Delsarte–Yudin bounds for 14 particles on the sphere S⁴ with the Hertzian repulsion max(0, 1 − r/1.4)^(5/2)

N = 14 classical particles lie on the unit sphere in ℝ⁵, and r is the chord between two. The energy E sums max(0, 1 − r/1.4)^(5/2) over all 91 pairs, and E₀ is its minimum. Particles may coincide.

Bounds are rounded outwards (lower ones down, upper ones up). Gaps and the slack on the trial come from the printed bounds, and shares of the slack are rounded so that they add up.

Write max(0, 1 − r/1.4)^(5/2) as f(t), with t = x·y = 1 − r²/2. The zonal polynomials of S⁴ are P₁ = t, P₂ = (5t² − 1)/4, P₃ = (7t³ − 3t)/4, P₄ = (21t⁴ − 14t² + 1)/8, P₅ = (33t⁵ − 30t³ + 5t)/8, … By the addition theorem, each structure factor S_k = 1 + (1/7) Σ_pairs P_k(t) is a sum of squares. For h = Σ c_k P_k,
E = 98 c₀ − 7 h(1) + Σ_pairs (f − h) + 7 Σ_(k≥1) c_k S_k,
so E₀ ≥ 98 c₀ − 7 h(1) if h ≤ f and c₁, c₂, … ≥ 0. Numerically f = 0.0260 + 0.0925 P₁ + 0.153 P₂ + 0.158 P₃ + 0.114 P₄ + 0.0669 P₅ + 0.0454 P₆ + 0.0405 P₇ + 0.0340 P₈ + … No coefficient with 1 ≤ k ≤ 20 is below −10⁻⁵.

Linear programs find h, and interval arithmetic proves h ≤ f. The dual optimum (uncertified) gives a particle w partners at each contact point t, and its first negative S_k shows the least degree worth trying next. Up to degree 1 nothing beats h = 0 noticeably.
degree | t (w) with w ≥ 0.01 | f(t) | lower bound | next S_k ≤ −0.002 (k ≤ 20) | seconds
2 | −1 (1.8), 0.067 (11.3) | 0, 9×10⁻⁵ | 0.007 | S₃ = −1.3 | 0.1
3 | −0.653 (3.7), 0.153 (9.3) | 0, 0.001 | 0.0854 | – | 0.1

The best of 300 descents has, numerically, 3 kinds of site (6 + 6 + 2). Its pairs lie at t = −0.674 (×6), −0.645 (×6), −0.593 (×12), −0.487 (×6), 0.123 (×1), 0.130 (×6), 0.157 (×12), 0.158 (×3), 0.183 (×24), 0.197 (×6), 0.251 (×6), 0.262 (×3), where f = 0, 0, 0, 0, 0.0006855, 0.0008040, 0.001417, 0.001454, 0.002211, 0.002769, 0.005596, 0.006380 (at the unrounded t). Its S_k start 0.024, 0.065, 0.18, 0.95, 2.2, 0.80, 0.23, 1.2. Its verified energy gives 0.0854 ≤ E₀ ≤ 0.1493. Relative to the upper bound, the gap is 95% at degree 2 and 43% at 3.

A short certificate is exactly
h = 0.0069 + 0.025 P₁ + 0.033 P₂ + 0.02 P₃,
with h ≤ f proved on 18 subintervals. It has h(1) = 0.0849 against f(1) = 1, so E₀ ≥ 0.0819. Its slack on the trial is 0.0674. From unrounded values, the S_k supply 65.1% of that, including S₁ (6.2%), S₂ (22.4%) and S₃ (36.5%). The table shares out the rest, assigning the trial's pairs to the nearest local minimum of f − h.
t | P₁, P₂, P₃ | f | h | pairs | share of slack
−0.636 | −0.636, 0.256, 0.027 | 0 | −3×10⁻⁵ | 30 | 6.4%
0.15 | 0.15, −0.222, −0.107 | 0.0012 | 0.0012 | 61 | 28.5%

The same h gives E₀ ≥ 0.00345N² − 0.04245N for every N.
N | lower | upper
12 | −0.0126 | 0.0468
13 | 0.0312 | 0.0837
14 | 0.0819 | 0.1493
15 | 0.1395 | 0.1911
16 | 0.2040 | 0.2314
A negative bound says less than E₀ ≥ 0, which holds as f ≥ 0.